5 to 33 fermions held together by a power-law potential

N identical fermions move in the three-dimensional continuum at zero total momentum, with H = Σpᵢ²/2m + Σv(rᵢⱼ) over all pairs and v(r) = r⁶. Units are ħ = m = 1. They have three spin states. Bound the bottom E of the spectrum when these hold 2 + 2 + 1, 4 + 2 + 1, 9 + 7 + 7 or 17 + 8 + 8 particles.

Bounds are rounded outwards (lower ones down, upper ones up), with each boson energy in the summary rounded up. Gaps come from the printed numbers.

Pairs. At zero total momentum H is the sum over pairs of ap² + v with a = 2/N (Hall–Post), so an even pair is above that operator's lowest even level, and an odd pair above its lowest odd one. Even pairs outnumber odd ones by at most Σ(column − row) over the Young diagram whose columns are the spin populations.
Stars. H is also half the sum, over each choice of a central particle, of the others moving independently around it in ap² + v with a = 1/(N − 1) (Lévy-Leblond). They must fill its levels by Pauli's rule. Let Fₙ be the sum of the lowest n states; labels such as 1p count the levels within a partial wave. A spin state with n particles then contributes [(N − n)Fₙ + nFₙ₋₁]/2.
Upper bounds come from determinants of oscillator orbitals, the lowest being exp(−r²/2s), filled in the order x, y, z, xx, xy, xz, yy, …. With Q quanta, their internal kinetic energy is (Q + (3/2)(N − 1))/2s, and their potential energy is a sum of Talmi integrals Iₖ, the means of v in the densities r²ᵏ exp(−r²/2s). As v is convex in r², any tangent α + λr² lies below it, and that solvable problem bounds E from the same side (envelope theory).

N = 2 + 2 + 1. At a = 2/5 the even and odd levels are at least 2.182 and 4.257. The diagram gives 2, so at least 4 of the 10 pairs are odd, and E ≥ 6 × 2.182 + 4 × 4.257 ≥ 30.12. At a = 1/4 the lowest states are at or above 1.533 (1s) and 2.993 (1p ×3), so E ≥ 3 F₂ + 4 F₁ = 3 × 4.526 + 4 × 1.533 ≥ 19.71. The determinant has Q = 2 and ⟨H⟩ = 4/s + (23/4)I₀ + (7/2)I₁ + (3/4)I₂. At s = 0.156, I₀, I₁, … ≈ 0.3986, 1.196, 2.631, so ⟨H⟩ ≈ 25.641 + 8.451 and E ≤ 34.10. The tangent at r = 0.925 has α ≈ −1.2528 and λ ≈ 2.1963, so E ≥ 10α + 8√(10λ) ≥ 24.96.

N = 4 + 2 + 1. At a = 2/7 the even and odd levels are at least 1.695 and 3.308. The diagram gives −3, so at least 12 of the 21 pairs are odd, and E ≥ 9 × 1.695 + 12 × 3.308 ≥ 54.95. At a = 1/6 the lowest states are at or above 1.131 (1s) and 2.208 (1p ×3), so E ≥ 1.5 F₄ + 2 F₃ + 2.5 F₂ + 4 F₁ = 1.5 × 7.755 + 2 × 5.547 + 2.5 × 3.339 + 4 × 1.131 ≥ 35.59. The determinant has Q = 4 and ⟨H⟩ = 6.5/s + (33/4)I₀ + (23/2)I₁ + (5/4)I₂. At s = 0.142, I₀, I₁, … ≈ 0.30065, 0.90194, 1.9843, so ⟨H⟩ ≈ 45.775 + 15.333 and E ≤ 61.11. The tangent at r = 0.905 has α ≈ −1.0988 and λ ≈ 2.0124, so E ≥ 21α + 13√(14λ) ≥ 45.92.

N = 9 + 7 + 7. At a = 2/23 the even and odd levels are at least 0.694 and 1.355. The diagram gives −57, so at least 155 of the 253 pairs are odd, and E ≥ 98 × 0.694 + 155 × 1.355 ≥ 278.0. At a = 1/22 the lowest states are at or above 0.427 (1s), 0.833 (1p ×3) and 1.314 (1d ×5), so E ≥ 7 F₉ + 4.5 F₈ + 16 F₇ + 7 F₆ = 7 × 9.496 + 4.5 × 8.182 + 16 × 6.868 + 7 × 5.554 ≥ 252.0. The determinant has Q = 31 and ⟨H⟩ = 32/s + (3801/64)I₀ + (1867/16)I₁ + (267/32)I₂ + (819/16)I₃ + (1113/64)I₄. At s = 0.0915, I₀, I₁, … ≈ 0.080436, 0.24131, 0.53088, 0.98592, 1.6432, so ⟨H⟩ ≈ 349.73 + 116.41 and E ≤ 466.2. The tangent at r = 0.839 has α ≈ −0.69759 and λ ≈ 1.4865, so E ≥ 253α + 64√(46λ) ≥ 352.7.

N = 17 + 8 + 8. At a = 2/33 the even and odd levels are at least 0.529 and 1.034. The diagram gives −168, so at least 348 of the 528 pairs are odd, and E ≥ 180 × 0.529 + 348 × 1.034 ≥ 455.0. At a = 1/32 the lowest states are at or above 0.322 (1s), 0.629 (1p ×3), 0.992 (1d ×5), 1.110 (2s) and 1.404 (1f ×7), so E ≥ 8 F₁₇ + 8.5 F₁₆ + 25 F₈ + 8 F₇ = 8 × 18.107 + 8.5 × 16.703 + 25 × 6.177 + 8 × 5.185 ≥ 482.7. The determinant has Q = 58 and ⟨H⟩ = 53/s + 95I₀ + (16253/64)I₁ − (335/4)I₂ + (8773/32)I₃ − (839/8)I₄ + (5985/64)I₅. At s = 0.0783, I₀, I₁, … ≈ 0.050405, 0.15122, 0.33267, 0.61782, 1.0297, 1.5914, so ⟨H⟩ ≈ 676.88 + 225.54 and E ≤ 902.5. The tangent at r = 0.829 has α ≈ −0.64917 and λ ≈ 1.4169, so E ≥ 528α + 106√(66λ) ≥ 682.2.

Summary. The first bound puts every pair in the even level. The gap is between the best lower bound and the upper one, relative to the trial state's kinetic energy.
N | no Pauli rule | parity | stars | envelope | upper bound | gap
2 + 2 + 1 | 21.82 | 30.12 | 19.71 | 24.96 | 34.10 | 16% (parity)
4 + 2 + 1 | 35.59 | 54.95 | 35.59 | 45.92 | 61.11 | 13% (parity)
9 + 7 + 7 | 175.5 | 278.0 | 252.0 | 352.7 | 466.2 | 32% (envelope)
17 + 8 + 8 | 279.3 | 455.0 | 482.7 | 682.2 | 902.5 | 33% (envelope)
Subtracting the energy of a Gaussian state of as many bosons proves that antisymmetry costs at least 30.12 − 22.77 = 7.35 for N = 5, 54.95 − 37.16 = 17.79 for N = 7, 352.7 − 183.5 = 169.2 for N = 23 and 682.2 − 292.0 = 390.2 for N = 33.